Rydberg blockade on an 18-site patch of the square lattice, at detuning Δ = 1

18 atoms sit on a square grid of spacing 1 (dots are empty):
  .  1  2  .  .
  3  4  5  6  7
  .  8  9 10 11
 12 13 14 15 16
  . 17 18  .  .
A radius of 1.6 blockades 47 pairs. No such pair may be doubly excited. In units of half the Rabi frequency, H = −Σ σˣᵢ − Δk on the allowed configurations, where k counts excited atoms and Δ = 1. Bound the lowest energy E₀.

Bounds, including those on Hψ/ψ, ⟨k⟩ and the cliques' levels, are rounded outwards (lower ones down, upper ones up). Widths come from the printed bounds.

Keeping the blockade only inside the cliques {1,3}, {2}, {4,5,8,9}, {6,7,10,11}, {12}, {13,14,17,18}, {15,16} enlarges the space, which can only lower the energy. Each clique is then a superatom whose drive grows as √size, with lowest level −(1 + √(1 + 4×4))/2 > −2.562, −(1 + √(1 + 4×2))/2 = −2 and −(1 + √(1 + 4×1))/2 > −1.619, so E₀ ≥ −3×2.562 − 2×2 − 2×1.619 = −14.924.

Off-diagonal elements are ≤ 0, so E₀ ≥ min Hψ/ψ for any ψ > 0 (Barta). The N(k) configurations with k excitations leave at most F(k) atoms free to be excited. Take ψ = 0.85ᵏ. Then Hψ/ψ (last column) is lowest for an excited set that leaves the most free:
k | N | such a set | its free atoms | F | −k/0.85 − k − 0.85F ≥
0 | 1 | {} | {1…18} | 18 | −15.3
1 | 18 | {3} | {2,5,6,7,9…18} | 14 | −14.08
2 | 106 | {7,16} | {1…5,8,9,12,13,14,17,18} | 12 | −14.56
3 | 251 | {2,3,7} | {9,12…18} | 8 | −13.33
4 | 233 | {2,3,7,16} | {9,12,13,14,17,18} | 6 | −13.81
5 | 84 | {2,3,7,9,16} | {12,17,18} | 3 | −13.44
6 | 13 | {2,3,7,9,12,16} | {18} | 1 | −13.91
7 | 1 | {2,3,7,9,12,16,18} | {} | 0 | −15.24
So this ψ gives E₀ ≥ −15.30. From above, ψ = 0.85ᵏ weights the rows by N×0.7225ᵏ ≈ 1, 13.0, 55.3, 94.7, 63.5, 16.5, 1.85, 0.103. The unrounded weights give ⟨k⟩ ≥ 3.073, so E₀ ≤ −(1 + 2/0.85)⟨k⟩ ≤ −10.30.

Now let ψ be any function of k. Barta gives E₀ ≥ −13.71 if every ratio r(k) = ψ(k+1)/ψ(k) has F(k)r(k) ≤ 13.71 − k − k/r(k−1). Rounding each down:
  r(0) = 13.71/18 → 0.761
  r(1) = (13.71 − 1 − 1/0.761)/14 → 0.813
  r(2) = (13.71 − 2 − 2/0.813)/12 → 0.77
  r(3) = (13.71 − 3 − 3/0.77)/8 → 0.851
  r(4) = (13.71 − 4 − 4/0.851)/6 → 0.834
  r(5) = (13.71 − 5 − 5/0.834)/3 → 0.904
  r(6) = (13.71 − 6 − 6/0.904)/1 → 1.072
and finally 13.71 − 7 − 7/1.072 ≈ 0.18 ≥ 0. This is a tridiagonal eigenproblem with squared off-diagonals (k+1)F(k) = 18, 28, 36, 32, 30, 18, 7. Rayleigh's upper bound replaces F(k) by its mean (k+1)N(k+1)/N(k), giving 18, 2²×106/18 ≈ 23.6, 3²×251/106 ≈ 21.3, 4²×233/251 ≈ 14.9, 5²×84/233 ≈ 9.01, 6²×13/84 ≈ 5.57, 7²×1/13 ≈ 3.77.

Or each excited atom brings its own factor:
atoms | neighbours | factor | true occupation ≈
3, 12 | 3: {1,4,8} | 1.19 | 0.65
7, 16 | 7: {6,10,11} | 1.14 | 0.66
1, 17 | 1: {2,3,4,5} | 0.59 | 0.03
2, 18 | 2: {1,4,5,6} | 1.07 | 0.59
11 | 11: {6,7,10,15,16} | 0.36 | 0.02
4, 13 | 4: {1,2,3,5,8,9} | 0.33 | 0.01
6, 15 | 6: {2,5,7,9,10,11} | 0.63 | 0.01
5, 14 | 5: {1,2,4,6,8,9,10} | 0.53 | 0.04
8 | 8: {3,4,5,9,12,13,14} | 0.59 | 0.005
9 | 9: {4,5,6,8,10,13,14,15} | 1.07 | 0.55
10 | 10: {5,6,7,9,11,14,15,16} | 0.24 | 0.003
Of the 707 configurations, none is worse than the first of these three:
  {2,3,9,11,12,18} excited, none free: −6 − 3/1.07 − 2/1.19 − 1/0.36 ≥ −13.263
  {1,6,8,15,17} excited, none free: −5 − 3/0.59 − 2/0.63 ≥ −13.260
  {1,8,10,17} excited, none free: −4 − 3/0.59 − 1/0.24 ≥ −13.252
So E₀ ≥ −13.263, against −15.30 with one factor.

Barta's and Rayleigh's bounds, each optimized separately, with parameters counted after symmetry and widths relative to the 4.6147 that driving provably gains below −7:
  ψ(k), from the two tridiagonal eigenvalues (7 parameters): [−13.7021, −10.4872], 70%
  a factor per excited atom (11 parameters): [−13.2326, −11.5857], 36%
  × a function of k (17 parameters): [−12.4105, −11.5954], 18%
  × a factor per free atom (27 parameters, 0.1 s): [−11.7609, −11.6122], 3.2%
  × pair factors at distance 2 in the blockade graph (55 parameters, 0.2 s): [−11.6681, −11.6135], 1.2%
  eigenvector (all 707 configurations): [−11.6148, −11.6147]

Elsewhere ψ(k) gives [−3.79, −3.49] at Δ = −4, [−10.17, −7.91] at Δ = 0, [−18.27, −15.65] at Δ = 2 and [−140.36, −140.18] at Δ = 20. For large Δ the ends approach −7Δ − 7/Δ and −7Δ − 3.77/Δ.